The band edge of a layered potential

(a) A particle on the line has H = −d²/dx² + V (ħ²/2m = 1). V is periodic, and each period has layers of widths w = (1/2, 1/2, 1/2) and heights h = (0, 6, 1). Enclose the bottom E₀ of the spectrum.
(b) As in (a), with h = (0, 6, 8).

Bounds are rounded outwards (lower ones down, upper ones up), the free gap is rounded down, and the rank-one test's sum is rounded up. Percentages come from the rounded numbers as printed.

(a) The bottom belongs to a periodic function, and H ≥ V + W′ − W² for any W. The mean of V is μ = (3 + 1/2)/(3/2) = 7/3, an upper bound. With W′ = μ − V, W passes the interfaces at 0, 7/6, −2/3, 0 plus a constant, so centring it gives E₀ ≥ 7/3 − (11/12)² = 215/144 > 1.4930.

On one period −d²/dx² ≥ Δ(1 − |1⟩⟨1|), with Δ ≤ 4π²/(Σw)², the free gap, and |1⟩ the normalized constant. By Cauchy–Schwarz, H ≥ E if E < Δ and Σw/(h + Δ − E) ≤ Σw/Δ. Here 16π²/9 > 17 = Δ, and E = 39/20 passes the rank-one test: 10/301 + 10/421 + 10/321 ≤ 0.08813 ≤ 3/34. So E₀ ≥ 39/20 = 1.95.

For an upper bound let g be periodic with mean zero and g″ = V − μ, so that ∫Vg = −∫g′². At depth t in each layer, the first-order correction is
  g = 11/72 + t/6 − 7t²/6: ∫g′² = 31/216, ∫g² = 13/1920
  g = −1/18 − t + 11t²/6: ∫g′² = 31/216, ∫g² = 71/5760
  g = −7/72 + 5t/6 − 2t²/3: ∫g′² = 31/216, ∫g² = 73/17280
In all ∫g′² = 31/72, ∫g² = 403/17280 and ∫(V − μ)g² = 77/3240. So 1 + g gives E₀ ≤ 7/3 + (−31/72 + 77/3240)/(3/2 + 403/17280) = 54391/26323 < 2.0663.

So 1.9500 ≤ E₀ ≤ 2.0663, a gap of 43% of the depth below V's mean (0.269). Numerically (uncertified) E₀ ≈ 2.06464. On the same scale the lower bounds 1.4930 and 1.9500 miss it by 213% and 43%, and the upper bounds 2.3334 and 2.0663 by 100% and 0.62%.

(b) The mean of V is μ = (3 + 4)/(3/2) = 14/3, an upper bound. With W′ = μ − V, W passes the interfaces at 0, 7/3, 5/3, 0 plus a constant, so centring it gives E₀ ≥ 14/3 − (7/6)² = 119/36 > 3.3055.

Here 16π²/9 > 17 = Δ, and E = 39/10 passes the rank-one test: 5/131 + 5/191 + 5/211 ≤ 0.08805 ≤ 3/34. So E₀ ≥ 39/10 = 3.9.

At depth t in each layer, the first-order correction is
  g = 1/18 + 4t/3 − 7t²/3: ∫g′² = 13/54, ∫g² = 29/1440
  g = 5/36 − t + 2t²/3: ∫g′² = 13/54, ∫g² = 1/160
  g = −7/36 − t/3 + 5t²/3: ∫g′² = 13/54, ∫g² = 11/864
In all ∫g′² = 13/18, ∫g² = 169/4320 and ∫(V − μ)g² = −7/162. So 1 + g gives E₀ ≤ 14/3 + (−13/18 − 7/162)/(3/2 + 169/4320) = 27722/6649 < 4.1694.

So 3.9000 ≤ E₀ ≤ 4.1694, a gap of 54% of the depth below V's mean (0.500). Numerically (uncertified) E₀ ≈ 4.16671. On the same scale the lower bounds 3.3055 and 3.9000 miss it by 172% and 53%, and the upper bounds 4.6667 and 4.1694 by 100% and 0.54%.